Moment hierarchy for a compass-type model on the NbO net, K = (1, 1)

Spins 1/2 with Pauli matrices σ = (X, Y, Z) sit on the infinite NbO net (a cubic net of square-planar sites). Its 3D cell has three sites (A1, A2, B), and A2(−1,−1,0) is A2 shifted by (−1,−1,0) cells. Each cell's six bonds form two symmetry classes:
class 1, K₁ = 1: x-bonds A1–A2, A1–A2(−1,−1,0) (making chains)
class 2, K₂ = 1: y-bonds A1–B(−1,0,0), A2–B; z-bonds A1–B(0,0,1), A2–B(0,1,1) (making sheets)
H = Σ K σᵞᵢσᵞⱼ counts each bond once. Here γ is the bond's own axis. Bound the ground-state energy per site, e.

Bounds and proved ranges are rounded outwards (lower ends down, upper ends up). Gaps and percentages come from the printed numbers.

Let k₁, k₂ be the means of ⟨σᵞσᵞ⟩ over each class. Then e = (2/3)k₁ + (4/3)k₂. A symmetry that permutes the bonds' axes permutes X, Y and Z with them, by a rotation that includes time reversal if the permutation is odd. Squares give a first bound. Products are symmetrized, so that anticommuting strings cancel, and a string outside H is bounded by ±1.
Call A1 site 0 and A2, A2(−1,−1,0), B(−1,0,0), B(0,0,1) sites 1 to 4, with T₁ = X₀X₁+X₀X₂ and T₂ = Y₀Y₃+Z₀Z₄. For V = 1.7 + 0.5 T₁ + T₂,
  0 ≤ V² = 2.89 + 1.7 T₁ + 3.4 T₂ + 0.25 T₁² + T₁T₂ + T₂².
On average T₁ = 2k₁, T₂ = 2k₂, T₁² ≤ 4, T₁T₂ = 0 and T₂² = 2, so 3.4 k₁ + 6.8 k₂ ≥ −5.89.
Multiplying by 10/51 gives e ≥ −1.1550.

Any state bounds e from above. These repeat a unit along the given cell vectors, perhaps with commuting or disjoint gates on top, so that interval arithmetic can evaluate them on the infinite lattice.
optimized unit | repeated by | e ≤
three unentangled spins | (1,0,0) (0,1,0) (0,0,1) | −0.8333
three spins with 6 commuting gates exp(−iθSᶻSᶻ), one a bond, in local axes | (1,0,0) (0,1,0) (0,0,1) | −0.9485
one 15-site cluster | (1,1,0) (1,0,2) (1,−1,−1) | −0.9465
one 12-site cluster joined by three 4-site gates | (1,1,2) (1,1,0) (1,−1,1) | −0.9722

The matrix ⟨P†Q⟩ over any list of operators is positive semidefinite in every state. A ground state averaged over symmetries keeps its energy, so entries can be equated under translations and 8 point operations, and many vanish or coincide by spin symmetries and time reversal. Optimizing over the remaining entries, or moments, is a semidefinite program, whose dual certificate is verified in interval arithmetic. Lists are centred on A1 and B, with 1 included, and reach is the sum of an operator's sites' distances from the centre, in bonds. For example, with A1, A2, B(−1,0,0), B(0,0,1) as sites 0 to 3, the matrix's real part includes
P \ Q | X₀ | X₁ | iY₀Z₃ | iZ₀Y₂
X₀ | 1 | k₁ | −k₂ | k₂
X₁ | k₁ | 1 | 0 | 0
iY₀Z₃ | −k₂ | 0 | 1 | 0
iZ₀Y₂ | k₂ | 0 | 0 | 1

rung | operators added (how many at each centre) | moments | e ≥ | relative gap to −0.9722 | uncertified k₁, k₂ | seconds
1 | X, Y, Z to reach 1 (15+15); H's own bond strings to reach 1 (4+4) | 4 | −1.1548 | 19% | −0.58, −0.58 | <0.1
2 | X, Y, Z to reach 5 (513+513); H's own bond strings to reach 9 (252+252) | 858 | −1.1548 | 19% | −0.58, −0.58 | 5
3 | other Pauli strings on bonds to reach 9 (2016+2016) | 894 | −1.0752 | 11% | −0.45, −0.58 | 5
4 | products of spins two steps apart to reach 2 (162+162) | 1144 | −1.0749 | 11% | −0.48, −0.57 | 6
5 | three-spin products to reach 3 (486+486) | 1168 | −1.0392 | 6.9% | −0.54, −0.51 | 6
6 | products of spins two steps apart to reach 8 (4626+4626); three-spin products to reach 8 (2970+2970) | 3048 | −1.0300 | 5.9% | −0.55, −0.50 | 42
Three-spin products live on connected triples.

Starting from rung 5's −1.0392, each group of operators is either dropped or extended by one shell, and the extensions' gains were used to choose rung 6:
operators | e ≥ if dropped | next reach (how many) | moments | e ≥ if extended
X, Y, Z | −1.0446 | not run | – | –
H's own bond strings | −1.0407 | not run | – | –
other Pauli strings on bonds | −1.0457 | not run | – | –
products of spins two steps apart | −1.0399 | 4 (666+666) | 1370 | −1.0320
three-spin products | −1.0749 | 5 (810+810) | 1311 | −1.0388
Dropping three-spin products costs most, 0.0357 or 53% of that rung's gap. Of the extensions that were run, that of products of spins two steps apart gains most, 0.0072 or 11% of that rung's gap. Adding other Pauli strings on bonds gained 0.0796 at first, but only 0.0065 of that is lost by dropping them now.

Rung 6 raises the −1.1550 worked out above to −1.0300, with a separate certificate that isn't printed. So −1.0300 ≤ e ≤ −0.9722, which is 0.1389 to 0.1967 below the unentangled state's −0.8333. Diagonalizing 12 sites with periods (1,1,1) (1,1,−1) (1,−1,0) gives an uncertified −1.0057. Minimizing and maximizing a mean under rung 5 and e ≤ −0.9722 bounds it too.
symmetry-averaged mean | rung 6, uncertified | best trial state | proved range
k₁ | −0.546 | −0.630 | −0.813 to −0.249
k₂ | −0.499 | −0.414 | −0.605 to −0.323

At other values of K₂, rung 5 and a state with commuting gates, its repeating unit and angles chosen afresh for each row, give these bounds, beside the rung's uncertified means:
K₂ | e ≥ | e ≤ | relative gap | k₁ | k₂
0.25 | −0.6881 | −0.6871 | 0.15% | −0.97 | −0.13
0.5 | −0.7578 | −0.7454 | 1.7% | −0.84 | −0.29
0.75 | −0.8810 | −0.8345 | 5.6% | −0.67 | −0.43
1.25 | −1.2169 | −1.0861 | 12% | −0.45 | −0.55
1.5 | −1.4037 | −1.2527 | 12% | −0.40 | −0.57
2 | −1.7894 | −1.6196 | 10% | −0.34 | −0.59